Casimir bounds for Cr₄Ni as a centred tetrahedron

Sites 1, 2, 3, 4 are Cr³⁺ (s = 3/2); site 5 is Ni²⁺ (s = 1). H = Σ J Sᵢ·Sⱼ over 10 bonds (model values, cm⁻¹):
J = 8 on 1–2, 1–3, 1–4, 2–3, 2–4, 3–4
J = −4 on 1–5, 2–5, 3–5, 4–5
Bound E₀, the lowest of its 768 energies, by splitting H into solvable pieces.

Bounds are rounded outwards (lower ones down, upper ones up). Gaps come from the printed bounds.

If H is a sum of pieces, E₀ is at least the sum of their lowest eigenvalues. S(A) sums the spins on the sites A, so S(A)² = Σ s(s+1) + 2Σ Sᵢ·Sⱼ. Two such spins of sizes a and b, coupled to c (written a ⊗ b → c), have S(A)·S(B) = [c(c+1) − a(a+1) − b(b+1)]/2. Images are under the 24 symmetries generated by (3 4), (1 2) and (2 3).

Minimizing each bond, E₀ ≥ −6×8×(3/2)×(3/2 + 1) − 4×4×1×(3/2) = −204. That would need S₁·S(2,3,4) = −3×3.75 = −11.25, below its minimum −8.25.

A star is a site with some of its neighbours. A linear program shares the couplings among stars:
  4 S₁·S(2,3,4) ≥ −4×(3/2)×(9/2 + 1) = −33; likewise S₂·S(1,3,4), S₃·S(1,2,4) and S₄·S(1,2,3)
  −4 S₁·S₅ ≥ −4×(3/2)×1 = −6; likewise S₂·S₅, S₃·S₅ and S₄·S₅
Pairs in several pieces get their full J: 2×4 = 8 on 1–2 (and pairs equivalent by symmetry). So E₀ ≥ −4×33 − 4×6 = −156. No weights do better: ⟨Sᵢ·Sⱼ⟩ = −2.75 on 1–2, 1–3, 1–4, 2–3, 2–4, 3–4; 1.5 on 1–5, 2–5, 3–5, 4–5 obeys all such inequalities at this energy. But it makes S(1,2,3,4)² = 15 + 2×(−6×2.75) = −18, below its minimum 0.

Adding cliques:
  4 S(1,2,3,4)² ≥ 0
  −4 S₁·S₅ ≥ −4×(3/2)×1 = −6; likewise S₂·S₅, S₃·S₅ and S₄·S₅
Subtract the squares' s(s+1) terms, 16×3.75 = 60. So E₀ ≥ −4×6 − 60 = −84. Bicliques such as S(1,2)·S(3,4,5) gain nothing.

S(A)², S(B)² and S(A)·S(B) commute, so mixed pieces are solvable too, bonded or not:
  −4 S₅·S(1,2,3,4) + 4 S(1,2,3,4)² is least at 1 ⊗ 0 → 1: −4×0 + 4×0 = 0
Subtract the squares' s(s+1) terms, 16×3.75 = 60. So E₀ ≥ −60.

Any state's mean energy bounds E₀ from above. A collinear state with 2, 3 down frustrates 1–4, 2–3, 2–5, 3–5 and gives −4×18 − 2×6 + 2×6 + 2×18 = −36. In a coupled state Sᵢ acts as gᵢS(A) (projection theorem), with g = 1 at first. Joining A to B adds the energy K times the product S(A)·S(B), where K = Σ J gᵢgⱼ over the bonds between them:
  Align S(1,4) to 3: g = 1/2, inner bonds 8×2.25 = 18.
  Align S(2,3) to 3: g = 1/2, inner bonds 8×2.25 = 18.
  S(1,4) with S(2,3), 3 ⊗ 3 → 0: product (0 − 12 − 12)/2 = −12, K = 4×8×(1/2)×(1/2) = 8, energy −96.
So E₀ ≤ 2×18 − 96 = −60, with S = 1 carried by S₅.

method | certified E₀ | relative gap to −60.000
10 bonds | ≥ −204.000 | 240%
+ 55 stars | ≥ −156.000 | 160%
+ 16 cliques | ≥ −84.000 | 40%
+ 25 bicliques | ≥ −84.000 | 40%
1 piece as above | ≥ −60.000 | 0
SDP, ⟨O†O⟩ ≥ 0 for O linear in the spins (2 moments, <0.1 s) | ≥ −62.001 | 3.3%
SDP, O quadratic (9 moments, <0.1 s) | ≥ −60.0001 | <0.001%
collinear | ≤ −36.000 | 40%
coupled | ≤ −60.000 | 0

The bounds meet: E₀ = −60 cm⁻¹ exactly, and the coupled state minimizes every piece of the last split at once.